Three lower bounds compared for a cosh-type well in two-dimensional hyperbolic space

(a) A particle in two-dimensional hyperbolic space of curvature −1 has H = −∇² + V with V = (1/4) cosh²r − 4 sech²r (ħ²/2m = 1), where r is the distance from a fixed point. E₀ is its lowest energy. Bound E₀ by a solvable potential, by a factorization and by Temple's inequality.
(b) As in (a), with V = 2 cosh²r − 4 sech²r.

Bounds are rounded outwards (lower ones down, upper ones up), and energy variances are rounded up. Gaps, percentages and ratios of misses come from the rounded numbers as printed.

(a) The ground state has no node, so work among radial states. Here ∇²ψ = ψ″ + ψ′ coth r, with weight sinh r. Put y = sech²r ∈ (0, 1], so that y′ = −2y tanh r, tanh²r = 1 − y and V = 1/(4y) − 4y.

The Pöschl–Teller potential V₀ = −77y/16 has levels eₙ = 1/4 − (5/4 − 2n)² for n < 5/8, and a continuum from 1/4. Since
  y(V − V₀ − 9/10) = 1/4 − 9y/10 + 13y²/16 = (81/100)(y − 5/9)² + y²/400 ≥ 0
min–max gives E₀ ≥ −21/16 + 9/10 = −33/80.

For real W(r), integrating ‖ψ′ + Wψ‖² by parts gives H = A†A + U, with A = d/dr + W and U = V + div W − W², where div W = W′ + W coth r. As A†A ≥ 0, E₀ ≥ inf U, and a number lies under U if the difference can be written with no negative term. With W = (a + by) tanh r, U = 1/(4y) + a − a² + (a² − 2ab + a − b − 4)y + (2ab − b² + 3b)y² + b²y³, and inf U is largest near a = 1.94 and b = −0.230. For W = (2 − 3y/10) tanh r,
  div W = 2 + 23y/10 − 9y²/10 and W² = 4 − 26y/5 + 129y²/100 − 9y³/100
  U = 1/(4y) − 2 + 7y/2 − 219y²/100 + 9y³/100
  y(U + 7/20) = 1/4 − 33y/20 + 7y²/2 − 219y³/100 + 9y⁴/100 = (1 − y)[(49/25)(y − 5/14)² + y²(7/50 − 9y/100)] ≥ 0
so E₀ ≥ −7/20 = −0.35.

Let E₁ be the next level in this sector. The Pöschl–Teller potential V₀ = −12y has levels eₙ = 1/4 − (5/2 − 2n)² for n < 5/4, and a continuum from 1/4. Since
  y(V − V₀ − 14/5) = 1/4 − 14y/5 + 8y² = 8(y − 7/40)² + 1/200 ≥ 0
min–max gives E₁ ≥ 14/5. If E₁ ≥ ρ, then (H − E₀)(H − ρ) ≥ 0, so a state of mean energy η < ρ and variance σ² gives Temple's bounds η − σ²/(ρ − η) ≤ E₀ ≤ η.

For ψ = (1 − y/3)φ with φ = sech³r, Hψ = (1/(4y) − 73/12 + 44y/3 − 26y²/3)φ. Averaging over the normalized φ², ⟨yⁿ⁺¹⟩/⟨yⁿ⟩ = (2n + 5)/(2n + 7), so ⟨1/y²⟩ = 5, ⟨1/y⟩ = 5/3, ⟨y⟩ = 5/7, ⟨y²⟩ = 5/9, ⟨y³⟩ = 5/11 and ⟨y⁴⟩ = 5/13. Then
  ‖ψ‖² = ⟨1 − 2y/3 + y²/9⟩ = 1 − 10/21 + 5/81 = 332/567
  (ψ, Hψ) = ⟨1/(4y) − 37/6 + 601y/36 − 122y²/9 + 26y³/9⟩ = 5/12 − 37/6 + 3005/252 − 610/81 + 130/99 = −269/6237
  ‖Hψ‖² = ⟨1/(16y²) − 73/(24y) + 6385/144 − 1645y/9 + 2885y²/9 − 2288y³/9 + 676y⁴/9⟩ = 5/16 − 365/72 + 6385/144 − 1175/9 + 14425/81 − 1040/9 + 260/9 = 145/324
so η = (−269/6237)/(332/567) = −269/3652 and σ² = (145/324)/(332/567) − (269/3652)² < 0.759. Thus E₀ ≥ −269/3652 − 0.759/(14/5 + 269/3652) > −0.338.

So −0.338 ≤ E₀ ≤ −0.073, a gap of 7.4% of the zero-point energy (3.56). Numerically (uncertified) E₀ ≈ −0.1893. On the same scale the lower bounds −0.413, −0.350 and −0.338 miss it by 6.3%, 4.5% and 4.2%, and the upper by 3.3%.

(b) Put y = sech²r ∈ (0, 1], so that y′ = −2y tanh r, tanh²r = 1 − y and V = 2/y − 4y.

The Pöschl–Teller potential V₀ = −35y/4 has levels eₙ = 1/4 − (2 − 2n)² for n < 1, and a continuum from 1/4. Since
  y(V − V₀ − 49/8) = 2 − 49y/8 + 19y²/4 = (19/4)(y − 49/76)² + 31/1216 ≥ 0
min–max gives E₀ ≥ −15/4 + 49/8 = 19/8.

With W = (a + by + ky²) tanh r, U = 2/y + a − a² + (a² − 2ab + a − b − 4)y + (2ab − 2ak − b² + 3b − 3k)y² + (2ak + b² − 2bk + 5k)y³ + (2bk − k²)y⁴ + k²y⁵, and inf U is largest near a = 4.01, b = −2.81 and k = 1.27. For W = (4 − 14y/5 + 32y²/25) tanh r,
  div W = 4 + 34y/5 − 306y²/25 + 32y³/5 and W² = 16 − 192y/5 + 1012y²/25 − 3156y³/125 + 5504y⁴/625 − 1024y⁵/625
  U = 2/y − 12 + 206y/5 − 1318y²/25 + 3956y³/125 − 5504y⁴/625 + 1024y⁵/625
  y(U − 17/6) = 2 − 89y/6 + 206y²/5 − 1318y³/25 + 3956y⁴/125 − 5504y⁵/625 + 1024y⁶/625 = (y − 5/12)²[(y − 5/6)²[(1024/625)(y − 23/16)² + 68816/5625] + (208/375)(y − 25/24)²] + (577/46656 − y/216) ≥ 0
so E₀ ≥ 17/6 > 2.833.

The Pöschl–Teller potential V₀ = −20y has levels eₙ = 1/4 − (7/2 − 2n)² for n < 7/4, and a continuum from 1/4. Since
  y(V − V₀ − 56/5) = 2 − 56y/5 + 16y² = 16(y − 7/20)² + 1/25 ≥ 0
min–max gives E₁ ≥ −2 + 56/5 = 46/5.

For ψ = (1 − y/2)φ with φ = sech⁴r, (H − 3)ψ = (2/y − 16 + 65y/2 − 19y²)φ. Averaging over the normalized φ², ⟨yⁿ⁺¹⟩/⟨yⁿ⟩ = (2n + 7)/(2n + 9), so ⟨1/y²⟩ = 7/3, ⟨1/y⟩ = 7/5, ⟨y⟩ = 7/9, ⟨y²⟩ = 7/11, ⟨y³⟩ = 7/13 and ⟨y⁴⟩ = 7/15. Then
  ‖ψ‖² = ⟨1 − y + y²/4⟩ = 1 − 7/9 + 7/44 = 151/396
  (ψ, (H − 3)ψ) = ⟨2/y − 17 + 81y/2 − 141y²/4 + 19y³/2⟩ = 14/5 − 17 + 63/2 − 987/44 + 133/26 = −47/2860
  ‖(H − 3)ψ‖² = ⟨4/y² − 64/y + 386 − 1116y + 6657y²/4 − 1235y³ + 361y⁴⟩ = 28/3 − 448/5 + 386 − 868 + 46599/44 − 665 + 2527/15 = 59/220
so η = 3 + (−47/2860)/(151/396) = 29022/9815 and σ² = (59/220)/(151/396) − (423/9815)² < 0.702. Thus E₀ ≥ 29022/9815 − 0.702/(46/5 − 29022/9815) > 2.844.

So 2.844 ≤ E₀ ≤ 2.957, a gap of 2.3% of the zero-point energy (4.93). Numerically (uncertified) E₀ ≈ 2.9339. On the same scale the lower bounds 2.375, 2.833 and 2.844 miss it by 11%, 2.0% and 1.8%, and the upper by 0.47%. Here Temple's inequality comes 0.1009/0.0899 ≈ 1.1 times closer than the factorization.